Example 1. Bounds on the energy as C1–H5 and C1–H6 change: the radical anion of propadienone, in the valence orbitals of 6-31G

C₃H₂O⁻, the radical anion of propadienone (SMILES C=C=C=O, with its heavy atoms numbered from the left). Its nuclei are fixed at these points, in Å:
C1 −0.038 −1.893 0
C2 0.124 −0.541 0
C3 −0.033 0.69 0
O −0.014 1.925 0
H5 0.813 −2.569 0
H6 −1.019 −2.37 0
We keep 21 electrons in 18 localized ROHF/6-31G valence orbitals of the doublet, freeze 8 core electrons and leave out everything beyond the span of the intrinsic atomic orbitals (built on a minimal ANO-RCC basis). They are 10 filled, 1 half filled and 7 empty valence. We vary C1–H5 and C1–H6, and find the orbitals anew at each point.

At each point H is the Hamiltonian in those orbitals, defined by its integrals rounded to doubles, and E₀ is its lowest doublet energy, in this finite basis and not the continuum. Energies are in millihartree, measured from −189.44514 hartree. Hartree–Fock means the solution that our iterations reach, which need not be the lowest. Bounds are proved, rounding errors included, and other numbers are only computed. The bounds are rounded outwards, and the windows between them come from the printed numbers. A solve can stop short of its optimum, usually by under 0.1 millihartree, so two solves of the same program can differ slightly.

A lower bound L comes from a semidefinite program that writes H − L as a sum of squares, plus terms that vanish at this electron number and spin. The P, Q and G conditions supply the squares O†O in which O is a sum of terms a_p a_q (P), of terms a†_p a†_q (Q), or of terms a†_p a_q and a constant (G). The T2′ condition supplies (C + u)†(C + u) + (C + v)(C + v)†, whose three-body parts cancel. Here C is a sum of cubic terms a†_p a_q a_r, and u and v are sums of single annihilators. The T1 condition supplies C†C + CC† with C a sum of terms a_p a_q a_r. We take the state with S_z = S, and call cubic terms doublet or quartet as they change S_z by ½ or 3/2. The quartet part of T2′ has no u or v, so it is plain T2. The dual program minimizes the energy over one- and two-electron density matrices that give the vanishing terms a zero mean and no allowed square a negative one. No real state need have these relaxed density matrices. A square's mean is a quadratic form in its coefficients, so each condition says that this form's matrix has no negative eigenvalue. To write it, we normal-order the terms with respect to Hartree–Fock, and count distinct products of spin-orbital operators as orthonormal.

In the tables of lower bounds, each row adds its own conditions to P, Q and G. T2′ there means its doublet part. Some rows restrict the index triples pqr of C, but not u and v. Occupied means filled or half filled in Hartree–Fock. Before the bound comes the lowest eigenvalue of the added matrix at the relaxed density matrices of P, Q and G (in the last row, of T1 and the T2 quartet at those of T2′), in thousandths. A negative eigenvalue is a violation, and any above −0.05 is shown as 0. The charge is the net charge of H5 and H6, from intrinsic atomic orbitals (built on a minimal ANO-RCC basis), with each outer orbital counted on its own atom.

Upper bounds come from selected-CI trial states of up to about a million determinants. For each state we try two or more choices of orbitals and starting point, suggested by a rough solve with the whole T2′ doublet, and keep the most promising. The number in brackets after each upper bound is the state's second-order perturbation correction, which estimates how far the bound is from the truth, unless the search has missed a lower state. Where a second-order correction has too many terms to sum, we estimate it from a random sample of them. After the rough solve, each solve starts near the trial state's density matrices or from an earlier solution, so a relaxed value that hardly affects the lower bound can stay too close to the trial state's.

To gauge the correlation, we look at some of the strongest pair excitations, which move both electrons of a filled orbital i to an empty one a. Each couples to Hartree–Fock by K = (ia|ia) and lies Δ above it, so mixing in that one alone changes the energy by Δ/2 − √(Δ²/4 + K²). We also test some standard approximations, for the same H, against the bounds, and round them towards the bounds. The Hartree–Fock and coupled-cluster equations have several solutions, and we give the ones that our iterations reach. Our Hartree–Fock solution need not be the lowest, and the approximations' errors depend on it. A leading U means that the method starts from unrestricted Hartree–Fock. Such a method mixes spins, so it may describe a lower state of another spin. We seek an unrestricted Hartree–Fock solution from ten random starts, go on with the most promising, and give it wherever it converges to more than 0.1 below the restricted one. We discard a search that doesn't converge, even if it has already gone far lower.

At 1.09 Å.
Hartree–Fock gives 0.0, and unrestricted −9.3 with ⟨S²⟩ = 0.82.
Pair excitations: π(C2–C3) → π*(C2–C3) has K = 125 and Δ = 926, which give −16.6; σ(C1–H5) → σ*(C1–H5) has K = 157 and Δ = 1749, which give −14.0.
Approximations: MP2 −192.2, CCSD −218.2, CCSD(T) −225.8, UMP2 −186.9, UCCSD −218.6, UCCSD(T) −225.5.
The trial state has the natural occupations …, 1.95, 1.94, 1.01, 0.07, 0.06, … and the charge 0.12, and gives E₀ ≤ −226.4 (−0.21).
conditions | T2′ triples | lowest eigenvalue | E₀ ≥ | window | relaxed charge
P, Q and G alone | 0 | – | −293.7 | 67.3 | 0.11
T1 | – | −13.4 | −265.0 | 38.6 | 0.11
T2 quartet | – | −15.0 | −271.1 | 44.7 | 0.11
T2′ with p empty and q and r occupied, or the reverse | 1386 | −17.4 | −276.6 | 50.2 | 0.11
T2′ with at least one index occupied | 5489 | −36.5 | −230.5 | 4.1 | 0.12
T2′ in full | 5832 | −40.5 | −229.3 | 2.9 | 0.12
T2′, T1 and the T2 quartet | – | 0 | −229.3 | 2.9 | 0.12
Too high: MP2 by at least 34.2, CCSD by at least 8.2, CCSD(T) by at least 0.6, UMP2 by at least 39.5, UCCSD by at least 7.8 and UCCSD(T) by at least 0.9.

At 1.30 Å, where the nuclei that differ from the full geometry above are at H5 0.981 −2.701 0; H6 −1.206 −2.462 0.
Hartree–Fock gives 43.9, and unrestricted 33.3 with ⟨S²⟩ = 0.84.
Pair excitations: σ(C1–H5) → σ*(C1–H5) has K = 158 and Δ = 1287, which give −19.1; σ(C1–H6) → σ*(C1–H6) has K = 157 and Δ = 1296, which give −18.7.
Approximations: MP2 −159.7, CCSD −190.1, CCSD(T) −198.6, UMP2 −153.9, UCCSD −190.5, UCCSD(T) −198.2.
The trial state has the natural occupations …, 1.95, 1.94, 1.01, 0.08, 0.06, … and the charge 0.02, and gives E₀ ≤ −199.3 (−0.34).
conditions | T2′ triples | lowest eigenvalue | E₀ ≥ | window | relaxed charge
P, Q and G alone | 0 | – | −273.4 | 74.1 | 0.00
T1 | – | −17.3 | −242.7 | 43.4 | 0.01
T2 quartet | – | −16.6 | −249.4 | 50.1 | 0.00
T2′ with p empty and q and r occupied, or the reverse | 1386 | −20.6 | −255.0 | 55.7 | 0.00
T2′ with at least one index occupied | 5489 | −41.6 | −204.3 | 5.0 | 0.01
T2′ in full | 5832 | −49.5 | −202.7 | 3.4 | 0.01
T2′, T1 and the T2 quartet | – | 0 | −202.7 | 3.4 | 0.01
Too high: MP2 by at least 39.6, CCSD by at least 9.2, CCSD(T) by at least 0.7, UMP2 by at least 45.4, UCCSD by at least 8.8 and UCCSD(T) by at least 1.1.

At 1.55 Å, where the nuclei that differ from the full geometry above are at H5 1.177 −2.857 0; H6 −1.431 −2.572 0.
Hartree–Fock gives 135.1, and unrestricted 121.0 with ⟨S²⟩ = 0.93.
Pair excitations: σ(C1–H5) → σ*(C1–H5) has K = 155 and Δ = 935, which give −25.0; σ(C1–H6) → σ*(C1–H6) has K = 154 and Δ = 945, which give −24.5.
Approximations: MP2 −83.2, CCSD −120.0, CCSD(T) −130.4, UMP2 −74.8, UCCSD −120.4, UCCSD(T) −129.8.
The trial state has the natural occupations …, 1.93, 1.91, 1.01, 0.10, 0.08, … and the charge −0.10, and gives E₀ ≤ −131.2 (−0.55).
conditions | T2′ triples | lowest eigenvalue | E₀ ≥ | window | relaxed charge
P, Q and G alone | 0 | – | −216.3 | 85.1 | −0.12
T1 | – | −24.0 | −182.2 | 51.0 | −0.11
T2 quartet | – | −21.0 | −190.7 | 59.5 | −0.12
T2′ with p empty and q and r occupied, or the reverse | 1386 | −24.6 | −197.9 | 66.7 | −0.13
T2′ with at least one index occupied | 5489 | −53.9 | −138.4 | 7.2 | −0.10
T2′ in full | 5832 | −59.2 | −136.0 | 4.8 | −0.10
T2′, T1 and the T2 quartet | – | −0.5 | −136.0 | 4.8 | −0.10
Too high: MP2 by at least 48.0, CCSD by at least 11.2, CCSD(T) by at least 0.8, UMP2 by at least 56.4, UCCSD by at least 10.8 and UCCSD(T) by at least 1.4.

At 1.90 Å, where the nuclei that differ from the full geometry above are at H5 1.45 −3.074 0; H6 −1.746 −2.725 0.
Hartree–Fock gives 254.4, and unrestricted 209.1 with ⟨S²⟩ = 1.68.
Pair excitations: σ(C1–H5) → σ*(H5–C1–H6) has K = 115 and Δ = 614, which give −20.8; σ(C1–H6) → σ*(H5–C1–H6) has K = 114 and Δ = 606, which give −20.7.
Approximations: MP2 14.7, CCSD −33.1, CCSD(T) −48.0, UMP2 28.9, UCCSD −29.7, UCCSD(T) −43.7.
The trial state has the natural occupations …, 1.89, 1.80, 1.01, 0.24, 0.11, … and the charge −0.20, and gives E₀ ≤ −49.0 (−1.1).
conditions | T2′ triples | lowest eigenvalue | E₀ ≥ | window | relaxed charge
P, Q and G alone | 0 | – | −154.4 | 105.4 | −0.25
T1 | – | −38.4 | −113.6 | 64.6 | −0.24
T2 quartet | – | −31.8 | −126.4 | 77.4 | −0.25
T2′ with p empty and q and r occupied, or the reverse | 1386 | −27.8 | −139.1 | 90.1 | −0.26
T2′ with at least one index occupied | 5489 | −75.6 | −61.9 | 12.9 | −0.22
T2′ in full | 5832 | −80.7 | −57.5 | 8.5 | −0.21
T2′, T1 and the T2 quartet | – | −5.2 | −56.8 | 7.8 | −0.21
Too high: MP2 by at least 63.7, CCSD by at least 15.9, CCSD(T) by at least 1.0, UMP2 by at least 77.9, UCCSD by at least 19.3 and UCCSD(T) by at least 5.3.

At 2.30 Å, where the nuclei that differ from the full geometry above are at H5 1.763 −3.323 0; H6 −2.106 −2.9 0.
Hartree–Fock gives 352.9, and unrestricted 230.9 with ⟨S²⟩ = 1.89.
Pair excitations: σ′(H5–C1–H6) → σ*(H5–C1–H6) has K = 144 and Δ = 217, which give −71.8; σ(H5–C1–H6) → σ*(H5–C1–H6) has K = 107 and Δ = 631, which give −17.7.
Approximations: MP2 84.8, CCSD 21.5, CCSD(T) −0.2, UMP2 55.9, UCCSD 21.1, UCCSD(T) 8.6.
The trial state has the natural occupations …, 1.89, 1.51, 1.01, 0.53, 0.13, … and the charge −0.20, and gives E₀ ≤ 1.5 (−1.1).
conditions | T2′ triples | lowest eigenvalue | E₀ ≥ | window | relaxed charge
P, Q and G alone | 0 | – | −119.5 | 121.0 | −0.28
T1 | – | −46.6 | −77.9 | 79.4 | −0.28
T2 quartet | – | −35.6 | −92.5 | 94.0 | −0.27
T2′ with p empty and q and r occupied, or the reverse | 1386 | −26.2 | −107.2 | 108.7 | −0.28
T2′ with at least one index occupied | 5489 | −99.0 | −22.7 | 24.2 | −0.26
T2′ in full | 5832 | −104.2 | −15.1 | 16.6 | −0.26
T2′, T1 and the T2 quartet | – | −16.8 | −13.6 | 15.1 | −0.27
Too high: MP2 by at least 83.3, CCSD by at least 20.0, UMP2 by at least 54.4, UCCSD by at least 19.6 and UCCSD(T) by at least 7.1. Between the bounds or within 0.1 of them: CCSD(T).

At 2.80 Å, where the nuclei that differ from the full geometry above are at H5 2.155 −3.634 0; H6 −2.556 −3.118 0.
Hartree–Fock gives 423.1, and unrestricted 233.2 with ⟨S²⟩ = 1.86.
Pair excitations: s(H5) − s(H6) → σ*(H5–C1–H6) has K = 194 and Δ = 110, which give −146.6; σ(C3–O) → σ*(C3–O) has K = 182 and Δ = 2793, which give −11.8.
Approximations: MP2 99.5, CCSD 34.0, CCSD(T) 11.9, UMP2 59.5, UCCSD 30.2, UCCSD(T) 19.3.
The trial state has the natural occupations …, 1.92, 1.21, 1.01, 0.80, 0.11, … and the charge −0.08, and gives E₀ ≤ 17.4 (−0.88).
conditions | T2′ triples | lowest eigenvalue | E₀ ≥ | window | relaxed charge
P, Q and G alone | 0 | – | −98.1 | 115.5 | −0.20
T1 | – | −58.0 | −58.8 | 76.2 | −0.17
T2 quartet | – | −42.1 | −73.7 | 91.1 | −0.18
T2′ with p empty and q and r occupied, or the reverse | 1386 | −25.7 | −86.6 | 104.0 | −0.19
T2′ with at least one index occupied | 5489 | −92.3 | −4.5 | 21.9 | −0.16
T2′ in full | 5832 | −100.1 | 3.6 | 13.8 | −0.15
T2′, T1 and the T2 quartet | – | −11.0 | 4.8 | 12.6 | −0.14
Too high: MP2 by at least 82.1, CCSD by at least 16.6, UMP2 by at least 42.1, UCCSD by at least 12.8 and UCCSD(T) by at least 1.9. Between the bounds or within 0.1 of them: CCSD(T).

The best bounds put the energy relative to 1.09 Å in these intervals.
point | at least | at most
1.30 Å | 23.7 | 30.0
1.55 Å | 90.4 | 98.1
1.90 Å | 169.6 | 180.3
2.30 Å | 212.8 | 230.8
2.80 Å | 231.2 | 246.7
They prove that 1.09 Å is the lowest of these points.

Example 2. Bounds on the energy as Cl–C minus Cl–O6 changes: H₃C···Cl···OOH with Cl 1.82 Å from C and 3.86 Å from O6 (doublet), in the valence orbitals of 6-31G

The definitions and methods carry over from above, with every symbol now referring to this example.

The reacting complex H₃C···Cl···OOH, with Cl 1.82 Å from C and 3.86 Å from O6, in a straight line. Its nuclei are fixed at these points, in Å:
Cl 0.102 1.235 0
C −0.177 3.033 0
H3 0.775 3.547 0
H4 −0.737 3.312 0.884
H5 −0.737 3.312 −0.884
O6 0.695 −2.579 0
O7 −0.632 −3.087 0
H8 −0.484 −4.041 0
We keep 27 electrons in 20 localized ROHF/6-31G valence orbitals of the doublet, freeze 16 core electrons and leave out everything beyond the span of the intrinsic atomic orbitals (built on a minimal ANO-RCC basis). They are 13 filled, 1 half filled and 6 empty valence. We vary Cl–C minus Cl–O6, and find the orbitals anew at each point.

Energies are in millihartree, measured from −649.16355 hartree.

In the tables of lower bounds, each row adds its own conditions to P, Q and G. Before the bound comes the lowest eigenvalue of the added matrix at the relaxed density matrices of P, Q and G, in thousandths.

Our Hartree–Fock solution need not be the lowest, and the approximations' errors depend on it.

At −2.04 Å.
Hartree–Fock gives 0.0, and unrestricted −1.8 with ⟨S²⟩ = 0.78.
Pair excitations: σ(O6–O7) → σ*(O6–O7) has K = 228 and Δ = 1495, which give −34.0; σ(O7–H8) → σ*(O7–H8) has K = 179 and Δ = 2142, which give −14.9.
Approximations: MP2 −124.0, CCSD −171.5, CCSD(T) −173.2, UMP2 −122.6, UCCSD −171.7, UCCSD(T) −173.2.
The trial state has the natural occupations …, 1.96, 1.92, 1.02, 0.08, 0.04, …, and gives E₀ ≤ −174.6 (−0.01).
conditions | T2′ triples | lowest eigenvalue | E₀ ≥ | window
P, Q and G alone | 0 | – | −203.5 | 28.9
T2 quartet | – | −11.2 | −191.3 | 16.7
T2′ with q or r occupied | 7280 | −27.5 | −176.9 | 2.3
T2′ in full | 8000 | −36.5 | −175.3 | 0.7
Too high: MP2 by at least 50.6, CCSD by at least 3.1, CCSD(T) by at least 1.4, UMP2 by at least 52.0, UCCSD by at least 2.9 and UCCSD(T) by at least 1.4.

At −1.00 Å, where the nuclei that differ from the full geometry above are at Cl 0.112 1.176 0; O6 0.554 −1.67 0; O7 −0.773 −2.177 0; H8 −0.625 −3.132 0.
Hartree–Fock gives 3.8, and unrestricted 2.1 with ⟨S²⟩ = 0.78.
Pair excitations: σ(O6–O7) → σ*(O6–O7) has K = 228 and Δ = 1496, which give −34.0; σ(Cl–C) → σ*(Cl–C) has K = 138 and Δ = 1166, which give −16.1.
Approximations: MP2 −121.7, CCSD −169.9, CCSD(T) −171.7, UMP2 −120.3, UCCSD −170.2, UCCSD(T) −171.8.
The trial state has the natural occupations …, 1.96, 1.92, 1.02, 0.08, 0.05, …, and gives E₀ ≤ −173.2 (−0.01).
conditions | T2′ triples | lowest eigenvalue | E₀ ≥ | window
P, Q and G alone | 0 | – | −203.1 | 29.9
T2 quartet | – | −10.4 | −190.8 | 17.6
T2′ with q or r occupied | 7280 | −28.7 | −175.8 | 2.6
T2′ in full | 8000 | −36.1 | −174.0 | 0.8
Too high: MP2 by at least 51.5, CCSD by at least 3.3, CCSD(T) by at least 1.5, UMP2 by at least 52.9, UCCSD by at least 3.0 and UCCSD(T) by at least 1.4.

At −0.36 Å, where the nuclei that differ from the full geometry above are at Cl 0.132 1.047 0; O6 0.496 −1.295 0; O7 −0.831 −1.803 0; H8 −0.683 −2.757 0.
Hartree–Fock gives 29.3, and unrestricted 27.5 with ⟨S²⟩ = 0.78.
Pair excitations: σ(O6–O7) → σ*(O6–O7) has K = 228 and Δ = 1494, which give −34.0; σ(Cl–C) → σ*(Cl–C) has K = 139 and Δ = 970, which give −19.5.
Approximations: MP2 −100.1, CCSD −150.2, CCSD(T) −152.3, UMP2 −98.6, UCCSD −150.5, UCCSD(T) −152.4.
The trial state has the natural occupations …, 1.94, 1.92, 1.03, 0.08, 0.06, …, and gives E₀ ≤ −153.8 (−0.02).
conditions | T2′ triples | lowest eigenvalue | E₀ ≥ | window
P, Q and G alone | 0 | – | −186.2 | 32.4
T2 quartet | – | −10.8 | −173.4 | 19.6
T2′ with q or r occupied | 7280 | −30.1 | −157.0 | 3.2
T2′ in full | 8000 | −35.7 | −154.8 | 1.0
Too high: MP2 by at least 53.7, CCSD by at least 3.6, CCSD(T) by at least 1.5, UMP2 by at least 55.2, UCCSD by at least 3.3 and UCCSD(T) by at least 1.4.

At 0.10 Å, where the nuclei that differ from the full geometry above are at Cl 0.16 0.869 0; O6 0.481 −1.196 0; O7 −0.846 −1.704 0; H8 −0.698 −2.658 0.
Hartree–Fock gives 83.0, and unrestricted 80.3 with ⟨S²⟩ = 0.88.
Pair excitations: σ(O6–O7) → σ*(O6–O7) has K = 228 and Δ = 1493, which give −34.0; σ(Cl–C) → σ*(Cl–C) has K = 140 and Δ = 773, which give −24.6.
Approximations: MP2 −53.2, CCSD −107.0, CCSD(T) −109.7, UMP2 −47.8, UCCSD −107.2, UCCSD(T) −109.6.
The trial state has the natural occupations …, 1.92, 1.90, 1.03, 0.11, 0.08, …, and gives E₀ ≤ −111.3 (−0.04).
conditions | T2′ triples | lowest eigenvalue | E₀ ≥ | window
P, Q and G alone | 0 | – | −148.3 | 37.0
T2 quartet | – | −13.7 | −134.5 | 23.2
T2′ with q or r occupied | 7280 | −36.5 | −115.5 | 4.2
T2′ in full | 8000 | −40.8 | −112.8 | 1.5
Too high: MP2 by at least 58.1, CCSD by at least 4.3, CCSD(T) by at least 1.6, UMP2 by at least 63.5, UCCSD by at least 4.1 and UCCSD(T) by at least 1.7.

At 0.56 Å, where the nuclei that differ from the full geometry above are at Cl 0.203 0.592 0; O6 0.496 −1.295 0; O7 −0.831 −1.803 0; H8 −0.683 −2.757 0.
Hartree–Fock gives 163.5, and unrestricted 139.0 with ⟨S²⟩ = 1.39.
Pair excitations: σ(O6–O7) → σ*(O6–O7) has K = 228 and Δ = 1489, which give −34.1; σ(Cl–C) → σ*(Cl–C) has K = 142 and Δ = 579, which give −33.0.
Approximations: MP2 14.9, CCSD −45.8, CCSD(T) −49.8, UMP2 25.1, UCCSD −45.8, UCCSD(T) −48.8.
The trial state has the natural occupations …, 1.93, 1.86, 1.00, 0.14, 0.08, …, and gives E₀ ≤ −60.1 (−0.07).
conditions | T2′ triples | lowest eigenvalue | E₀ ≥ | window
P, Q and G alone | 0 | – | −104.5 | 44.4
T2 quartet | – | −24.4 | −87.4 | 27.3
T2′ with q or r occupied | 7280 | −47.5 | −65.2 | 5.1
T2′ in full | 8000 | −50.6 | −62.0 | 1.9
Too high: MP2 by at least 75.0, CCSD by at least 14.3, CCSD(T) by at least 10.3, UMP2 by at least 85.2, UCCSD by at least 14.3 and UCCSD(T) by at least 11.3.

At 1.20 Å, where the nuclei that differ from the full geometry above are at Cl 0.281 0.089 0; O6 0.554 −1.67 0; O7 −0.773 −2.178 0; H8 −0.624 −3.132 0.
Hartree–Fock gives 117.4, and unrestricted 115.1 with ⟨S²⟩ = 0.83.
Pair excitations: σ(O6–O7) → σ*(O6–O7) has K = 226 and Δ = 1507, which give −33.2; σ(Cl–O6) → σ*(Cl–O6) has K = 175 and Δ = 1135, which give −26.4.
Approximations: MP2 −13.8, CCSD −63.2, CCSD(T) −64.4, UMP2 −10.8, UCCSD −63.2, UCCSD(T) −64.3.
The trial state has the natural occupations …, 1.93, 1.91, 1.00, 0.09, 0.07, …, and gives E₀ ≤ −64.9 (−0.01).
conditions | T2′ triples | lowest eigenvalue | E₀ ≥ | window
P, Q and G alone | 0 | – | −94.6 | 29.7
T2 quartet | – | −10.9 | −82.8 | 17.9
T2′ with q or r occupied | 7280 | −22.0 | −67.9 | 3.0
T2′ in full | 8000 | −26.2 | −65.9 | 1.0
Too high: MP2 by at least 51.1, CCSD by at least 1.7, CCSD(T) by at least 0.5, UMP2 by at least 54.1, UCCSD by at least 1.7 and UCCSD(T) by at least 0.6.

At 2.24 Å, where the nuclei that differ from the full geometry above are at Cl 0.431 −0.88 0.
Hartree–Fock gives 117.6, and unrestricted 116.2 with ⟨S²⟩ = 0.76.
Pair excitations: σ(O6–O7) → σ*(O6–O7) has K = 226 and Δ = 1508, which give −33.1; σ(Cl–O6) → σ*(Cl–O6) has K = 176 and Δ = 1249, which give −24.3.
Approximations: MP2 −9.8, CCSD −57.8, CCSD(T) −58.9, UMP2 −10.4, UCCSD −57.8, UCCSD(T) −58.9.
The trial state has the natural occupations …, 1.93, 1.93, 1.00, 0.08, 0.07, …, and gives E₀ ≤ −59.4 (−0.01).
conditions | T2′ triples | lowest eigenvalue | E₀ ≥ | window
P, Q and G alone | 0 | – | −86.0 | 26.6
T2 quartet | – | −10.6 | −75.5 | 16.1
T2′ with q or r occupied | 7280 | −19.6 | −61.9 | 2.5
T2′ in full | 8000 | −23.9 | −60.2 | 0.8
Too high: MP2 by at least 49.6, CCSD by at least 1.6, CCSD(T) by at least 0.5, UMP2 by at least 49.0, UCCSD by at least 1.6 and UCCSD(T) by at least 0.5.

The best bounds put the energy relative to −2.04 Å in these intervals.
point | at least | at most
−1.00 Å | 0.6 | 2.1
−0.36 Å | 19.8 | 21.5
0.10 Å | 61.8 | 64.0
0.56 Å | 112.6 | 115.2
1.20 Å | 108.7 | 110.4
2.24 Å | 114.4 | 115.9
They prove that −2.04 Å is the lowest of these points. They also prove a barrier along this path, since 0.56 Å lies above a point on each side of it. Another path may be lower.

Example 3. Bounds on the energy as Fe–O changes: FeOF₃⁺ (triplet), in the valence orbitals of 6-31G

The definitions and methods carry over from above, with every symbol now referring to this example.

FeOF₃⁺, tetrahedral at the metal. Its nuclei are fixed at these points, in Å:
Fe 0 0.048 0
O 0 1.638 0
F3 −0.82 −0.532 −1.421
F4 1.64 −0.532 0
F5 −0.82 −0.532 1.421
We keep 34 electrons in 22 localized ROHF/6-31G valence orbitals of the triplet, freeze 26 core electrons and leave out everything beyond the span of the intrinsic atomic orbitals (built on a minimal ANO-RCC basis, with no 4p shell on Fe). They are 16 filled, 2 half filled and 4 empty valence. We vary Fe–O, and find the orbitals anew at each point.

At each point H is the Hamiltonian in those orbitals, defined by its integrals rounded to doubles, and E₀ is its lowest triplet energy, in this finite basis and not the continuum. Energies are in millihartree, measured from −1634.61909 hartree.

In the tables of lower bounds, each row adds its own conditions to P, Q and G. Before the bound comes the lowest eigenvalue of the added matrix at the relaxed density matrices of P, Q and G, in thousandths. The charge is the net charge of O, from intrinsic atomic orbitals (built on a minimal ANO-RCC basis, with no 4p shell on Fe), with each outer orbital counted on its own atom.

Our Hartree–Fock solution need not be the lowest, and the approximations' errors depend on it.

At 1.59 Å.
Hartree–Fock gives 0.0, and unrestricted −35.7 with ⟨S²⟩ = 3.15.
Pair excitations: σ(Fe–O) → σ*(Fe–O) has K = 177 and Δ = 1043, which give −29.2; σ(Fe–F5) → σ*(F3–Fe–F5) has K = 95 and Δ = 1267, which give −7.1.
Approximations: MP2 −174.9, CCSD −249.0, CCSD(T) −291.2, UMP2 −115.2, UCCSD −248.1, UCCSD(T) −278.7.
The trial state has the natural occupations …, 1.84, 1.79, 1.12, 1.10, 0.33, 0.25, … and the charge −0.08, and gives E₀ ≤ −310.2 (−4.4).
conditions | T2′ triples | lowest eigenvalue | E₀ ≥ | window | relaxed charge
P, Q and G alone | 0 | – | −402.7 | 92.5 | −0.09
T1 | – | −39.3 | −396.4 | 86.2 | −0.10
T2′ with p occupied | 8712 | −86.9 | −357.9 | 47.7 | −0.09
T2′ in full | 10648 | −130.4 | −335.4 | 25.2 | −0.09
Too high: MP2 by at least 135.3, CCSD by at least 61.2, CCSD(T) by at least 19.0, UMP2 by at least 195.0, UCCSD by at least 62.1 and UCCSD(T) by at least 31.5.

At 1.85 Å, where the nuclei that differ from the full geometry above are at O 0 1.898 0.
Hartree–Fock gives 1.1. Our unrestricted search doesn't converge to a solution more than 0.1 lower here, so we discard it, however low it has gone.
Pair excitations: σ(Fe–O) → σ*(Fe–O) has K = 217 and Δ = 603, which give −70.0; σ(Fe–F5) → σ*(F3–Fe–F5) has K = 91 and Δ = 1344, which give −6.1.
Approximations: MP2 −174.0, CCSD −230.9, CCSD(T) −266.7.
The trial state has the natural occupations …, 1.76, 1.75, 1.18, 1.17, 0.33, 0.30, … and the charge −0.02, and gives E₀ ≤ −289.9 (−5.5).
conditions | T2′ triples | lowest eigenvalue | E₀ ≥ | window | relaxed charge
P, Q and G alone | 0 | – | −400.0 | 110.1 | −0.06
T1 | – | −54.6 | −393.4 | 103.5 | −0.06
T2′ with p occupied | 8712 | −108.1 | −356.6 | 66.7 | −0.05
T2′ in full | 10648 | −160.9 | −329.5 | 39.6 | −0.06
Too high: MP2 by at least 115.9, CCSD by at least 59.0 and CCSD(T) by at least 23.2.

At 2.15 Å, where the nuclei that differ from the full geometry above are at O 0 2.198 0.
Hartree–Fock gives −37.7. Our unrestricted search doesn't converge to a solution more than 0.1 lower here, so we discard it, however low it has gone.
Pair excitations: σ(Fe–F5) → σ*(Fe–F5) has K = 145 and Δ = 1078, which give −19.2; σ(Fe–F4) → σ*(Fe–F4) has K = 144 and Δ = 1084, which give −18.8.
Approximations: MP2 −207.6. Our CCSD iterations don't converge.
The trial state has the natural occupations …, 1.25, 1.10, 1.04, 1.03, 0.94, 0.84, … and the charge 0.08, and gives E₀ ≤ −300.0 (−13.5).
conditions | T2′ triples | lowest eigenvalue | E₀ ≥ | window | relaxed charge
P, Q and G alone | 0 | – | −397.2 | 97.2 | 0.09
T1 | – | −70.7 | −390.7 | 90.7 | 0.09
T2′ with p occupied | 8712 | −114.9 | −364.3 | 64.3 | 0.10
T2′ in full | 10648 | −177.6 | −336.0 | 36.0 | 0.10
Too high: MP2 by at least 92.4.

At 2.55 Å, where the nuclei that differ from the full geometry above are at O 0 2.598 0.
Hartree–Fock gives −38.5. Our unrestricted search doesn't converge to a solution more than 0.1 lower here, so we discard it, however low it has gone.
Pair excitations: σ(Fe–F5) → σ*(Fe–F5) has K = 146 and Δ = 1065, which give −19.7; σ(Fe–F4) → σ*(Fe–F3) has K = 79 and Δ = 1136, which give −5.5.
Approximations: MP2 −208.1. Our CCSD iterations don't converge.
The trial state has the natural occupations …, 1.84, 1.17, 1.05, 1.00, 0.85, 0.23, … and the charge 0.03, and gives E₀ ≤ −288.3 (−0.92).
conditions | T2′ triples | lowest eigenvalue | E₀ ≥ | window | relaxed charge
P, Q and G alone | 0 | – | −390.1 | 101.8 | 0.13
T1 | – | −76.0 | −384.1 | 95.8 | 0.13
T2′ with p occupied | 8712 | −97.4 | −364.4 | 76.1 | 0.13
T2′ in full | 10648 | −155.0 | −336.9 | 48.6 | 0.13
Too high: MP2 by at least 80.2.

At 3.05 Å, where the nuclei that differ from the full geometry above are at O 0 3.098 0.
Hartree–Fock gives −35.2. Our unrestricted search doesn't converge to a solution more than 0.1 lower here, so we discard it, however low it has gone.
Pair excitations: σ(Fe–F3) → σ*(Fe–F3) has K = 147 and Δ = 1056, which give −20.1; σ(Fe–F4) → σ*(Fe–F5) has K = 80 and Δ = 1127, which give −5.7.
Approximations: MP2 −204.9, CCSD −212.7, CCSD(T) −242.8.
The trial state has the natural occupations …, 1.83, 1.08, 1.05, 1.00, 0.94, 0.24, … and the charge 0.01, and gives E₀ ≤ −286.7 (−0.62).
conditions | T2′ triples | lowest eigenvalue | E₀ ≥ | window | relaxed charge
P, Q and G alone | 0 | – | −385.3 | 98.6 | 0.18
T1 | – | −71.5 | −379.6 | 92.9 | 0.18
T2′ with p occupied | 8712 | −83.6 | −363.3 | 76.6 | 0.19
T2′ in full | 10648 | −146.7 | −335.9 | 49.2 | 0.19
Too high: MP2 by at least 81.8, CCSD by at least 74.0 and CCSD(T) by at least 43.9.

At 3.70 Å, where the nuclei that differ from the full geometry above are at O 0 3.748 0.
Hartree–Fock gives −33.6. Our unrestricted search doesn't converge to a solution more than 0.1 lower here, so we discard it, however low it has gone.
Pair excitations: σ(Fe–F3) → σ*(Fe–F3) has K = 147 and Δ = 1053, which give −20.1; σ(Fe–F4) → σ*(Fe–F5) has K = 80 and Δ = 1123, which give −5.7.
Approximations: MP2 −203.2, CCSD −211.4, CCSD(T) −241.4.
The trial state has the natural occupations …, 1.83, 1.05, 1.02, 1.00, 1.00, 0.24, … and the charge 0.00, and gives E₀ ≤ −288.3 (−0.81).
conditions | T2′ triples | lowest eigenvalue | E₀ ≥ | window | relaxed charge
P, Q and G alone | 0 | – | −387.3 | 99.0 | 0.23
T1 | – | −62.5 | −381.7 | 93.4 | 0.22
T2′ with p occupied | 8712 | −81.8 | −367.0 | 78.7 | 0.23
T2′ in full | 10648 | −131.4 | −339.9 | 51.6 | 0.24
Too high: MP2 by at least 85.1, CCSD by at least 76.9 and CCSD(T) by at least 46.9.

The best bounds put the energy relative to 1.59 Å in these intervals.
point | at least | at most
1.85 Å | −19.3 | 45.5
2.15 Å | −25.8 | 35.4
2.55 Å | −26.7 | 47.1
3.05 Å | −25.7 | 48.7
3.70 Å | −29.7 | 47.1
They don't rule out any of these points as the lowest.